The one-dimensional soft-Coulomb model of [H–Be–H]²⁺

Four electrons on a continuous line repel by w(r) = 1/√(r² + 0.5625), in atomic units. Fixed nuclei of charges 1, 4 and 1 at x = −2, 0 and 2 attract each with v(x) = −1/√((x + 2)² + 0.5625) − 4/√(x² + 0.5625) − 1/√((x − 2)² + 0.5625). E is the lowest singlet, and E′ the lowest triplet. Nuclear repulsion is not included.

Bounds, including those on v, orbital energies and Onsager's cost, are rounded outwards (lower ones down, upper ones up). Gaps and the percentage recovered come from the printed numbers.

Cutting the line at ±8 with Neumann conditions can only lower E, and v ≥ −0.763 outside. With one, two, three or four electrons out there, their repulsion dropped and the rest bounded as below, the energy is at least −11.506 − 0.763 = −12.269, −9.263 − 2 × 0.763 = −10.789, −5.143 − 3 × 0.763 = −7.432 or −4 × 0.763 = −3.052. So a lower bound for |x| < 8 holds on the whole line, up to −12.269.

At the nuclei, v(0) = −1/√4.5625 − 16/3 − 1/√4.5625 = −6.270 and v(2) = −1/√16.5625 − 4/√4.5625 − 4/3 = −3.452. Inside the cuts, orbitals 1 to 5 have energies of at least −5.143, −3.600, −2.876, −2.217, −1.626. Dropping w gives E ≥ −2 × 5.143 − 2 × 3.600 = −17.486.

Onsager: w is positive definite, so the four electrons with countercharges 0.8, 2 and 0.8 at −2, 0 and 2 have energy ≥ 0, self-terms included. In place of their repulsion, v becomes −0.2/√((x + 2)² + 0.5625) − 2/√(x² + 0.5625) − 0.2/√((x − 2)² + 0.5625), at a cost of ½(4 + 0.8² + 2² + 0.8²)w(0) + 3.2w(2) + 0.64w(4) ≤ 7.843. The new levels inside the cuts give E ≥ −2 × 2.107 − 2 × 1.155 − 7.843 = −14.367, recovering 72% of w's effect (about 4.36).

A preliminary trial state gives E ≤ −13.12. Bazley's inequality w ≥ P[P(w + c)⁻¹P]⁻¹P − c holds for any projection P and shift c > 0. If P keeps the orbital products with energy under the cutoff −13.12 + 6c, all others stay at or above −13.12, and a finite matrix gives the bound. Projected singly, the pairs in the orbitals (1,1,2,2), even or odd under exchange, would trade means for harmonic means:
pair | number | ⟨w⟩ | 1/⟨1/(w + 0.2)⟩ − 0.2
(1,1) even | 1 | 1.043 | 0.982
(1,2) odd | 3 | 0.790 − 0.118 ≈ 0.672 | 0.618
(1,2) even | 1 | 0.790 + 0.118 ≈ 0.908 | 0.816
(2,2) even | 1 | 0.750 | 0.618
First order is about −17.486 + 1.043 + 3 × 0.672 + 0.908 + 0.750 ≈ −12.769. The cutoff −11.92 keeps 90 singlets and gives −13.153. The best trial state's main configurations in the first eight orbitals have these uncertified weights.
orbitals | energy | in that matrix's lowest state | in the best trial state
(1,1,2,2) | −2 × 5.143 − 2 × 3.600 = −17.486 | 0.7275 | 0.7210
(1,1,2,4) | −2 × 5.143 − 3.600 − 2.217 = −16.103 | 0.1920 | 0.1953
(1,1,3,3) | −2 × 5.143 − 2 × 2.876 = −16.038 | 0.0540 | 0.0542
(1,2,2,3) | −5.143 − 2 × 3.600 − 2.876 = −15.219 | 0.0171 | 0.0186
(1,1,4,4) | −2 × 5.143 − 2 × 2.217 = −14.720 | 0.0051 | 0.0055
(1,1,3,5) | −2 × 5.143 − 2.876 − 1.626 = −14.788 | 0.0020 | 0.0021
(1,2,3,4) | −5.143 − 3.600 − 2.876 − 2.217 = −13.836 | 0.0006 | 0.0007
all others | – | 0.0017 | 0.0026

Rayleigh–Ritz with walls at ±8 gives upper bounds, and gaps are relative to w's effect, 4.36.
c | cutoff | Neumann states | lower | upper | gap | time
0.2 | −11.92 | 90 | −13.153 | −13.124 | 0.67% | 60 ms
0.5 | −10.12 | 246 | −13.1375 | −13.1276 | 0.23% | 0.11 s
1 | −7.12 | 959 | −13.1314 | −13.1285 | 0.067% | 0.53 s
So −13.1314 ≤ E ≤ −13.1285. The trial state has ⟨Σw⟩ ≈ 3.93 and largest natural occupations 1.996, 1.880, 0.116, 0.006, with 0.89, 2.22 and 0.89 electrons nearest to x = −2, 0 and 2.

The same method encloses the other state.
state | bound without w (inside the cuts) | main orbitals and weight | lower | upper | minus E
lowest triplet | −16.762 | (1,1,2,3), 79% | −12.9083 | −12.9054 | [0.2202, 0.2260]

Moving the three nuclei gives:
spacings | nuclear repulsion | that plus E | E′ − E
1, 1 | 8w(1) + w(2) = 6.8682 | [−8.1173, −8.1133] | [0.6174, 0.6297]
1.5, 1.5 | 8w(1.5) + w(3) = 5.0937 | [−8.9135, −8.9069] | [0.4156, 0.4290]
2, 2 | 8w(2) + w(4) = 3.99103 | [−9.1404, −9.1374] | [0.2202, 0.2260]
2.5, 2.5 | 8w(2.5) + w(5) = 3.2628 | [−9.1883, −9.1829] | [0.0922, 0.1071]
3.5, 3.5 | 8w(3.5) + w(7) = 2.3770 | [−9.1527, −9.1436] | [0.0096, 0.0283]
So along this path the total has a local minimum between (2, 2) and (3.5, 3.5).